Temple and Lehmann bounds for a Coulomb-plus-two-thirds-power potential for bottomonium in the p wave

In the continuum in three dimensions, H = −0.2∇² + V(r), in GeV and GeV⁻¹, for two quarks of mass 5, with V(r) = −0.4/r + 0.4r^(2/3). Bound the lowest level E with ℓ = 1, using N-term polynomials in r times r² e^(−1.25r) or in r² times r² e^(−0.3r²) as reduced radial functions. Errors are relative to the kinetic energy.

Bounds are rounded outwards (lower ones down, upper ones up), and Temple's parameter ρ is rounded down. Errors and the gap come from the printed numbers.

Temple's bound, E ≥ ⟨H⟩ − σ²/(ρ − ⟨H⟩) with σ² = ⟨H²⟩ − ⟨H⟩², follows from (H − E)(H − ρ) ≥ 0. It needs a ρ above ⟨H⟩ and no higher than the rest of this sector's spectrum. Interval arithmetic shows V + 0.4/r² ≥ 1.2729 + 0.0157248/sinh²(0.3r) − 1.1417472 sech²(0.3r). That Pöschl–Teller potential, a constant plus 0.2[α²s(s − 1)/sinh²(αr) − α²b(b + 1) sech²(αr)] with α = 0.3, s = 1.56 and b = 7.48, adds 0.2[−α²(b − s − 2n)²] to that constant for n nodes. It therefore has its second level at 1.2729 + 0.2[−(0.3·3.92)²] ≈ 0.9963, so take ρ = 0.99. For reference, node counting gives 0.671501932 < E < 0.671501933, with a kinetic energy near 0.325. The tables give the N-term Ritz upper bound, that state's variance and Temple bound, and Lehmann's lower bound. Brackets give errors from the middle of the node count's interval.

For u = r² e^(−1.25r), Hu/u = 0.6/r − 0.3125 + 0.4r^(2/3). ⟨1/r⟩ = 5/8 = 0.625 and ⟨r^(2/3)⟩ ≈ 1.552946, so ⟨H⟩ ≈ 0.683678. The square is 0.36/r² − 0.375/r + 0.48/r^(1/3) + 0.09765625 − 0.25r^(2/3) + 0.16r^(4/3), so ⟨H²⟩ ≈ 0.187500 − 0.234375 + 0.399329 + 0.097656 − 0.388236 + 0.420512 ≈ 0.48239 and σ² ≈ 0.01497. Temple subtracts 0.01497/0.3063 ≈ 0.04887.
With u normalized and ru added, the matrices of 1, H and H² are S ≈ [[1, 2], [2, 4.8]], H ≈ [[0.683678, 1.383], [1.383, 3.65468]] and G ≈ [[0.482386, 0.957891], [0.957891, 2.91901]]. From the unrounded entries, Ritz's equation is λ² − 1.75540λ + 0.732404 ≈ 0. Lehmann's bound, the best Temple bound in the span, is the root below ρ of det(G − ρH − λ(H − ρS)), here λ² − 3.13416λ + 1.63809 ≈ 0.
N | Ritz | its σ² | its Temple bound | Lehmann
1 | 0.684 (3.8%) | 0.0150 | 0.634 (12%) | 0.634 (12%)
2 | 0.683 (3.5%) | 0.0183 | 0.623 (15%) | 0.6628 (2.7%)
3 | 0.67372 (0.68%) | 0.002474 | 0.6658 (1.8%) | 0.67050 (0.31%)
4 | 0.67162 (0.036%) | 0.000408 | 0.6703 (0.37%) | 0.67101 (0.15%)
6 | 0.671533 (0.0096%) | 0.00009015 | 0.67124 (0.081%) | 0.671404 (0.030%)
8 | 0.67150259 (0.00020%) | 6.24×10⁻⁶ | 0.671482 (0.0061%) | 0.6714950 (0.0021%)
At N = 8 (0.1 s), the Ritz state's innermost 1% of probability carries 80% of σ², and its outermost 1% carries 3%. The node count's ρ = 1.015 would take Lehmann's bound to 0.6714994 (0.00078%).

For u = r² e^(−0.3r²), Hu/u = −0.4/r + 0.6 + 0.4r^(2/3) − 0.072r². ⟨1/r⟩ = 4√15/(15√π) ≈ 0.58269250, ⟨r^(2/3)⟩ ≈ 1.5381036 and ⟨r²⟩ = 25/6 ≈ 4.1666667, so ⟨H⟩ ≈ 0.682164. The square is 0.16/r² − 0.48/r − 0.32/r^(1/3) + 0.36 + 0.48r^(2/3) + 0.0576r + 0.16r^(4/3) − 0.0864r² − 0.0576r^(8/3) + 0.005184r⁴, so ⟨H²⟩ ≈ 0.064000 − 0.279692 − 0.263220 + 0.360000 + 0.738290 + 0.111877 + 0.396770 − 0.360000 − 0.418364 + 0.126000 ≈ 0.47566 and σ² ≈ 0.01031. Temple subtracts 0.01031/0.3078 ≈ 0.03350.
Adding r²u gives S ≈ [[1, 4.16667], [4.16667, 24.3056]], H ≈ [[0.682164, 2.87838], [2.87838, 19.4687]] and G ≈ [[0.47566, 2.03329], [2.03329, 16.571]]. From the unrounded entries, Ritz's equation is λ² − 1.73701λ + 0.719393 ≈ 0. Lehmann's is λ² − 2.04301λ + 0.904887 ≈ 0.
N | Ritz | its σ² | its Temple bound | Lehmann
1 | 0.6822 (3.3%) | 0.0103 | 0.648 (7.2%) | 0.648 (7.2%)
2 | 0.682 (3.2%) | 0.0105 | 0.647 (7.5%) | 0.649 (6.9%)
3 | 0.6744 (0.89%) | 0.00562 | 0.656 (4.8%) | 0.6623 (2.8%)
4 | 0.6736 (0.65%) | 0.00475 | 0.658 (4.2%) | 0.6623 (2.8%)
6 | 0.67226 (0.23%) | 0.002875 | 0.6632 (2.6%) | 0.6656 (1.8%)
8 | 0.67188 (0.12%) | 0.00198 | 0.6656 (1.8%) | 0.6670 (1.4%)
At N = 8 (0.1 s), the Ritz state's innermost 1% of probability carries 69% of σ², and its outermost 1% carries 4%.

With ρ = 0.99, the tables give at best 0.6714950 ≤ E ≤ 0.67150259, a gap of 0.0023%.